Closed walks for free fermions on the complete bipartite graph of 2 + 4 sites

Each site has one fermion mode, and the number of particles is free. Enclose the lowest eigenvalue E₀ of
  (a) H = (−c₁†c₃ − c₁†c₄ − c₁†c₅ − c₁†c₆ − c₂†c₃ − c₂†c₄ − c₂†c₅ − c₂†c₆ + h.c.)
  (b) H = (−c₁†c₃ − c₁†c₄ − c₁†c₅ − c₁†c₆ − c₂†c₃ − c₂†c₄ − c₂†c₅ − c₂†c₆ + h.c.) + 2c₃†c₃ + 2c₄†c₄ + 2c₅†c₅ + 2c₆†c₆

Bounds, including intermediate ones, are rounded outwards (lower ones down, upper ones up). Percentages come from the rounded numbers as printed.

(a) Let T be the one-particle matrix. Filling its negative levels gives E₀ = (tr T − S)/2, with S = tr |T|. S is bounded through the traces of powers of T, which are sums over closed walks. Here tr T = 0. Applied to each site's unit vector, T, T² and T³ give
  site 1 (and 2, in another order): (0, 0, −1, −1, −1, −1), (4, 4, 0, 0, 0, 0), (0, 0, −8, −8, −8, −8)
  site 3 (and 4, 5, 6): (−1, −1, 0, 0, 0, 0), (0, 0, 2, 2, 2, 2), (−8, −8, 0, 0, 0, 0)
Their squared norms add up to tr T² = 2·4 + 4·2 = 16, tr T⁴ = 2·32 + 4·16 = 128 and tr T⁶ = 2·256 + 4·128 = 1024. By Hölder's inequality, √((tr T²)³/tr T⁴) ≤ S ≤ √(n tr T²) for n sites. That is √(16³/128) ≤ S ≤ √(6·16), or 5.6568 ≤ S ≤ 9.7980.

By the rows' sums of absolute values, every level has a size x between 0 and 4. Sum over the levels a polynomial that is nonnegative there, and whose only odd power is x:
  (2x − 3)²(4 − x)(x + 7) = −4x⁴ + 139x² − 363x + 252, so S ≤ (−4·128 + 139·16 + 252·6)/363 = 3224/363 ≤ 8.8816
  (2x² − 6x + 1)²(2x² + 12x + 19) = 8x⁶ − 132x⁴ + 618x² − 216x + 19, so S ≤ (8·1024 − 132·128 + 618·16 + 19·6)/216 = 649/108 ≤ 6.0093
Finally, E₀ = −S/2.

Hence −3.0047 ≤ E₀ ≤ −2.8284, a gap of 6.2% of the upper bound's depth below the spectrum's mean (at 0). Numerically (uncertified) E₀ ≈ −2.82843, so the lower bound has all of the slack, but for rounding.

(b) Here tr T = 8. Applied to each site's unit vector, T, T² and T³ give
  site 1 (and 2): (0, 0, −1, −1, −1, −1), (4, 4, −2, −2, −2, −2), (8, 8, −12, −12, −12, −12)
  site 3 (and 4, 5, 6): (−1, −1, 2, 0, 0, 0), (−2, −2, 6, 2, 2, 2), (−12, −12, 16, 8, 8, 8)
So tr T² = 2·4 + 4·6 = 32, tr T⁴ = 2·48 + 4·56 = 320 and tr T⁶ = 2·704 + 4·736 = 4352. By Hölder's inequality, √(32³/320) ≤ S ≤ √(6·32), or 10.1192 ≤ S ≤ 13.8565.

Now x ≤ 4:
  (x − 2)²(4 − x)(x + 8) = −x⁴ + 44x² − 144x + 128, so S ≤ (−320 + 44·32 + 128·6)/144 = 116/9 ≤ 12.8889
  (2x² − 11x + 12)²(4x² + 44x + 145) = 16x⁶ − 680x⁴ + 13465x² − 31944x + 20880, so S ≤ (16·4352 − 680·320 + 13465·32 + 20880·6)/31944 ≤ 12.7784
  x(x − 2)²(4 − x)(x² + 8x + 18) = −x⁶ + 26x⁴ − 232x² + 288x, so S ≥ (4352 − 26·320 + 232·32)/288 = 12
Finally, E₀ = (8 − S)/2.

Hence −2.3892 ≤ E₀ ≤ −2, a gap of 6.5% of the upper bound's depth below the spectrum's mean (at 4). Numerically E₀ ≈ −2.0000, so the lower bound has all of the slack.